12 repelling beads joined by 11 springs into a tree

Classical beads a to l move in three dimensions. Each of the springs ab, bc, bl, cd, cf, ch, cj, de, fg, hi, jk has the energy r²/2, and each of the 66 pairs of beads adds 1/r², r being their distance. Springs can cross. Enclose the lowest energy E₀.

Bounds are rounded outwards (lower ones down, upper ones up), the best c down, and energies in other dimensions up. Unless stated otherwise, gaps come from the printed bounds.

For any w > 0, 1/r² ≥ m(w) − wr²/2 with m = √(2w), and equality at w = 2/r⁴. Giving each pair a weight w leaves Σ m(w) plus a quadratic form in the positions, with the matrix Ω = L − L(w), where L is the springs' graph Laplacian and L(w) that of the weights. So Ω ⪰ 0 proves E₀ ≥ Σ m(w).

Equal weights. The degrees are 1, 3, 5, 2, 1, 2, 1, 2, 1, 2, 1, 1, and det(λ − L) = λ(λ − 1)(λ² − 3λ + 1)³(λ⁴ − 12λ³ + 44λ² − 53λ + 12). Its lowest nonzero root, 0.291476, must cover the eigenvalue 12w of L(w), so w = 0.02428 (rounded down) and E₀ ≥ 14.54.

Paths. There are 11, 17, 24, 14 pairs at graph distances D = 1, 2, 3, 4. Try w = c/D⁴. By Cauchy–Schwarz a pair's r² is at most D times the sum of r² along a shortest path, so it loads each spring there by c/D³, shared equally among such paths. The loads, divided by c, are
bc: 1 + 6/8 + 12/27 + 8/64 = 2.3194
cd cf ch cj: 1 + 5/8 + 9/27 + 5/64 = 2.0365
ab bl: 1 + 2/8 + 4/27 + 4/64 = 1.4606
de fg hi jk: 1 + 1/8 + 4/27 + 5/64 = 1.3513
Loads up to 1 keep Ω ⪰ 0, so c ≈ 0.4311. The unrounded c gives m ≈ 0.9286, 0.2321, 0.1032, 0.0580 and E₀ ≥ 17.44. Testing Ω directly allows c = 0.5825, for 20.28.

Free weights. E is convex in the Gram matrix of the beads, so its minimum in 11 dimensions is easy to find, and its unrounded distances give the best w, here rounded down.
pairs | D | r | w | m | r in 3D
ab bl | 1 | 1.335 | 0.628 | 1.1207 | 1.34
bc | 1 | 1.635 | 0.279 | 0.7470 | 1.65
cd cf ch cj | 1 | 1.519 | 0.375 | 0.8660 | 1.53–1.54
de fg hi jk | 1 | 1.288 | 0.727 | 1.2058 | 1.29
ac cl | 2 | 2.716 | 0.0367 | 0.2709 | 2.74
al | 2 | 1.987 | 0.128 | 0.5060 | 1.95
bd bf bh bj | 2 | 2.534 | 0.0485 | 0.3114 | 2.31–2.77
ce cg ci ck | 2 | 2.807 | 0.0322 | 0.2538 | 2.82–2.83
df dh dj fh fj hj | 2 | 2.375 | 0.0628 | 0.3544 | 2.13–3.07
ad af ah aj dl fl hl jl | 3 | 3.451 | 0.0141 | 0.1679 | 3.21–4.06
be bg bi bk | 3 | 3.642 | 0.0113 | 0.1503 | 3.37–3.95
dg di dk ef eh ej fi fk gh gj hk ij | 3 | 3.472 | 0.0137 | 0.1655 | 3.17–4.36
ae ag ai ak el gl il kl | 4 | 4.410 | 0.00528 | 0.1028 | 4.06–5.27
eg ei ek gi gk ik | 4 | 4.379 | 0.00544 | 0.1043 | 3.92–5.65
Ω has the diagonal 0.13, 1.226, 3.019, 0.592, 0.162, 0.592, 0.162, 0.592, 0.162, 0.592, 0.162, 0.13, and exact elimination finds only the positive pivots 0.130, 0.160, 0.631, 0.411, 0.002, 0.359, 0.001, 0.270, 0.001, 0.01, 0.0004. So E₀ ≥ 22.08. Weights of 14 digits (0.01 s) give 22.10, and with the best of 150 descents in 3D,
22.10 ≤ E₀ ≤ 22.36.

Relative to the upper bound, the gap is 35% with equal weights, 22% with paths, 9.3% with the best c and 1.2% with free weights. The relaxed optimum spans 5 dimensions (numerically), with Σx² = 18.8, 12.4, 12.4, 12.4, 1.97 along its principal axes. The trial has Σx² = 21.4, 20.7, 16.7. Of the gap, from unrounded values, under 0.1% is the quadratic form Ω, and the tangents lose over 99.9%, led by the rows of df (34.8%), dg (24.8%) and eg (10.4%). The best energies found in 1D (42.56) and in 2D (23.14) obey the same bound.